Planar squeezing of a spin 15: bounds from sums of squares

How closely can a spin have both S_x = 16 and S_y = 0? The mean of (S_x − 16)² + 0.25 S_y² is that of H + 256. On the 31 states of S = 15, with [S_x, S_y] = iS_z,
H = S_x² + 0.25 S_y² − 32 S_x.
Bound the lowest eigenvalue E.

Bounds are rounded outwards (lower ones down, upper ones up). Gaps and percentages come from the printed numbers, unless stated otherwise.

A coherent state along the unit vector n has ⟨S_x²⟩ = 217.5 n_x² + 7.5, so ⟨H⟩ = 217.5 n_x² + 54.375 n_y² − 480 n_x + 9.375. At n = (1, 0, 0), E ≤ −253.125. At the unrounded minimum the curvatures of ⟨H⟩/S are 3.000 and 10.25, so harmonic fluctuations would lower its −253.1250 by (√10.25 − √3.000)²/4, to −253.6649 (uncertified). With m the projection on the unrounded best n, the states m = 14 and 13 lie 6.63 and 15.0 above m = 15, and |⟨15|H|13⟩| ≈ 2.61. Mixing m ≥ 13 gives E ≤ −253.5652, m ≥ 11 gives E ≤ −253.5930 and m ≥ 7 gives E ≤ −253.5939.

Berezin–Lieb. H is an integral over coherent-state projectors, which resolve the identity, of a function found by S_x → 16 n_x and S_x² → 16·16.5 n_x² − 8. So E is at least that function's minimum on the sphere. The function is 264 n_x² + 66 n_y² − 512 n_x − 10. Completing squares, E ≥ −10 − 256²/264 ≥ −258.243.

Real squares. Adding 0.03 times the Casimir S_x² + S_y² + S_z² = 240 gives H + 7.2 = 1.03 S_x² + 0.28 S_y² + 0.03 S_z² − 32 S_x. Completing each square, E ≥ −7.2 − 16²/1.03 ≥ −255.744. Equality would need the sharp values S_x ≈ 15.5, S_y = 0 and S_z = 0, against ΔS_y ΔS_z ≥ |⟨S_x⟩|/2 ≈ 7.75.

Complex squares are positive too, and bring in the commutators:
A = 1.072 S_x − 15.924, A†A = 1.149184 S_x² − 34.141056 S_x + 253.573776,
B = 0.072 S_z − 0.152 iS_y, B†B = 0.023104 S_y² + 0.005184 S_z² − 0.010944 S_x.
With 0.072 times the Casimir,
H + 17.28 = 1.072 S_x² + 0.322 S_y² + 0.072 S_z² − 32 S_x = A†A/1.072 + B†B/0.072 + r S_y² − 15.924²/1.072,
where r = 0.322 − 0.152²/0.072 ≈ 0.0011 > 0. So E ≥ −17.28 − 15.924²/1.072 ≥ −253.823.

Diagonalization gives E ≤ −253.593982, which is about 0.469 below the best coherent state's −253.1250. Gaps are shares of that 0.469. The ground state's unrounded moments give ⟨A†A/1.072⟩ ≈ 0.15, ⟨B†B/0.072⟩ ≈ 0.072 and ⟨r S_y²⟩ ≈ 0.0050. The harmonic estimate is too low by 15%. The best sums of squares of polynomials of degree d in the spin give these bounds, beside the (uncertified) moments of their dual solutions. Each row has its own certificate, which isn't printed, so d = 1 can beat the rounded squares above.
d | operators | E ≥ | gap | ⟨S_x²⟩ | ⟨S_y²⟩ | ⟨S_z²⟩ | ⟨S_x⟩ | time
1 | 4 | −253.818780 | 48% | 220.76 | 3.51 | 15.73 | 14.86 | 20 ms
2 | 9 | −253.594006 | 0.0051% | 223.16 | 4.54 | 12.31 | 14.93 | 60 ms
exact | – | −253.593983 | – | 223.16 | 4.54 | 12.31 | 14.93 | –

For other spins, with the linear terms multiplied by S/15, the energy, that scale and each method's gap are below. The row S = 15 uses the figures above, and the others unrounded ones.
S | E ≤ | scale | Berezin–Lieb | real squares | d = 1 | d = 2
7/2 | −13.498 | 0.0530 | 3503% | 828% | 209% | ≤0.01%
15/2 | −62.991 | 0.179 | 1541% | 562% | 94% | ≤0.01%
15 | −253.593 | 0.469 | 991% | 458% | 48% | 0.0051%
30 | −1017.360 | 1.11 | 857% | 394% | 25% | ≤0.01%
60 | −4074.957 | 2.46 | 800% | 358% | 13% | ≤0.01%